6 repelling beads joined by 10 springs

Classical beads a to f move in three dimensions. Each of the springs ab, ac, af, bc, bd, bf, cd, ce, de, ef has the energy r²/2, and each of the 15 pairs of beads adds −ln r, r being their distance. Springs can cross. Enclose the lowest energy E₀.

Bounds are rounded outwards (lower ones down, upper ones up), the best c down, and energies in other dimensions up. Gaps come from the printed bounds.

For any w > 0, −ln r ≥ m(w) − wr²/2 with m = (1 + ln w)/2, and equality at w = 1/r². Giving each pair a weight w leaves Σ m(w) plus a quadratic form in the positions, with the matrix Ω = L − L(w), where L is the springs' graph Laplacian and L(w) that of the weights. So Ω ⪰ 0 proves E₀ ≥ Σ m(w).

Equal weights. The degrees are 3, 4, 4, 3, 3, 3, and det(λ − L) = λ(λ − 3)(λ − 4)(λ − 5)(λ² − 8λ + 13). Its lowest nonzero root, 2.2679, must cover the eigenvalue 6w of L(w), so w = 0.3779 (rounded down) and E₀ ≥ 0.20.

Paths. There are 10, 5 pairs at graph distances D = 1, 2. Try w = c/D². By Cauchy–Schwarz a pair's r² is at most D times the sum of r² along a shortest path, so it loads each spring there by c/D, shared equally among such paths. The loads, divided by c, are
ef: 1 + (5/3)/2 = 1.8333
ac bd: 1 + (4/3)/2 = 1.6667
bf ce: 1 + (7/6)/2 = 1.5833
af de: 1 + (5/6)/2 = 1.4167
bc: 1 + (2/3)/2 = 1.3333
ab cd: 1 + (1/2)/2 = 1.25
Loads up to 1 keep Ω ⪰ 0, so c ≈ 0.5455. The unrounded c gives m ≈ 0.1969, −0.4962 and E₀ ≥ −0.52. Testing Ω directly allows c = 0.7085, for 1.44.

Free weights. E is convex in the Gram matrix of the beads, so its minimum in 5 dimensions is easy to find, and its unrounded distances give the best w, here rounded down.
pairs | D | r | w | m
ab cd | 1 | 1.066 | 0.88 | 0.436083
ac bd | 1 | 1.376 | 0.528 | 0.180671
af de | 1 | 1.180 | 0.718 | 0.334357
bc | 1 | 0.990 | 1.01 | 0.504975
bf ce | 1 | 1.234 | 0.656 | 0.289203
ef | 1 | 1.460 | 0.469 | 0.121424
ad | 2 | 2.246 | 0.198 | −0.309744
ae df | 2 | 2.083 | 0.23 | −0.234838
be cf | 2 | 1.601 | 0.39 | 0.029196
Ω has the diagonal 0.446, 0.536, 0.536, 0.446, 0.537, 0.537, and exact elimination finds only the positive pivots 0.446, 0.504, 0.009, 0.004, 0.004. So E₀ ≥ 2.385. Weights of 14 digits (<0.01 s) give 2.3968460, and with the best of 150 descents in 3D,
2.3968460 ≤ E₀ ≤ 2.3968461.

Relative to the spring energy, which the virial theorem fixes at 7.5, the gap is 29% with equal weights, 39% with paths, 13% with the best c and under 0.0001% with free weights. The relaxed optimum spans 3 dimensions (numerically), with Σx² = 3.55, 1.56, 0.524 along its principal axes. The best energies found in 1D (4.4047) and in 2D (2.6099) obey the same bound.